First stop band of a dielectric stack of three layers

An infinite stack of period 1 has thicknesses d = 0.5, 0.1 and 0.4 and permittivities ε = 5, 16 and 6. Let ν be the period over the vacuum wavelength, and λ = (2πν)². At normal incidence −(p u′)′ = λ w u, with p = 1 and w = ε. Bound the edges ν₁ and ν₂ of the first gap.

Bounds are rounded outwards (lower ones down, upper ones up). Percentages come from the printed numbers, and those after “at least” are rounded down.

The edges are the two lowest antiperiodic eigenvalues λⱼ = 1/xⱼ, and by Hadamard's theorem the period's transfer matrix has (2 + tr T)/4 = Π(1 − λxⱼ). A layer with r = d/p, m = wd and φ² = λrm multiplies (u, pu′) by [[cos φ, r sin φ/φ], [−λm sin φ/φ, cos φ]]. The running product T is a power series with exact rational coefficients, shown here cut short and rounded:

through layer | r | m | T₁₁ | T₁₂ | T₂₁ | T₂₂
1 | 0.5 | 2.5 | 1 − 0.625λ + 0.065104λ² | 0.5 − 0.10417λ | −2.5λ + 0.52083λ² | 1 − 0.625λ + 0.065104λ²
2 | 0.1 | 1.6 | 1 − 0.955λ + 0.17492λ² | 0.6 − 0.20933λ | −4.1λ + 1.7635λ² | 1 − 1.505λ + 0.30417λ²
3 | 0.4 | 2.4 | 1 − 3.075λ + 1.6395λ² | 1 − 1.1633λ | −6.5λ + 6.4075λ² | 1 − 3.425λ + 1.7978λ²

The full, unrounded product has
(2 + tr T)/4 ≈ 1 − 1.625 λ + 0.85932292 λ² − 0.18012729 λ³ + 0.020141483 λ⁴ − 0.0013986216 λ⁵ + …

The xⱼ are the Green's operator's eigenvalues, all positive, and Newton's identities give its traces sₙ = Σ xⱼⁿ:
s₁ = Σr Σm/4 = 1×6.5/4 = 1.625
s₂ ≈ 1.625 s₁ − 0.85932292 × 2 ≈ 0.92197916
s₃ ≈ 1.625 s₂ − 0.85932292 s₁ + 0.18012729 × 3 ≈ 0.64219826
s₄ ≈ 1.625 s₃ − 0.85932292 s₂ + 0.18012729 s₁ − 0.020141483 × 4 ≈ 0.46343526
s₅ ≈ 1.625 s₄ − 0.85932292 s₃ + 0.18012729 s₂ − 0.020141483 s₁ + 0.0013986216 × 5 ≈ 0.34156342

Since x₁ ≤ s₁, ν₁ ≥ 0.124 (Lyapunov, Krein). The ratio sₙ/sₙ₋₁ bounds x₁ from below, being a weighted mean of the xⱼ. Likewise the roots of (s₃ − xs₂)(s₅ − xs₄) = (s₄ − xs₃)² are Ritz values, and bound x₁ and x₂ from below. From these s₂ to s₅, x² − 1.164075x + 0.3081755 ≈ 0, so x₁ ≥ 0.75694 and x₂ ≥ 0.407. Each leaves less of s₅ for the other: x₁⁵ + x₂⁵ ≤ s₅, with x₂ ≤ x₁, gives x₁ ≤ 0.80133 and x₂ ≤ 0.622. The exact traces confirm all four. Without rounding, in terms of ν = 1/(2π√x), and ending at other traces, against a true gap of about 0.0355238 (uncertified, from the roots of 2 + tr T):

last trace | ν₁ | ν₂ | share of the gap proved
1 | ≥ 0.124 | ≥ 0.176 | none
2 | [0.162, 0.212] | ≥ 0.193 | none
3 | [0.171, 0.191] | ≥ 0.194 | 8.45%
4 | [0.175, 0.187] | [0.196, 0.490] | 25.3%
5 | [0.1777, 0.1830] | [0.201, 0.250] | 50.7%
6 | [0.17958, 0.18041] | [0.2112, 0.2196] | 86.7%
7 | [0.179896, 0.179979] | [0.2147, 0.2160] | 97.7%
8 | [0.1799278, 0.1799357] | [0.21535, 0.21553] | 99.7%
9 | [0.1799308, 0.1799316] | [0.215441, 0.215465] | 99.96%

Nine traces take 15 ms and forbid 0.1799316 < ν < 0.215441, a band 18% as wide as its central frequency. By their upper bounds, the two edges supply at least 48% and 33% of s₁, and 74% and 25% of s₃. The travel time is Σ√(rm) ≈ 1.12 + 0.400 + 0.980, so Bragg's condition gives ν ≈ 0.200, inside the gap.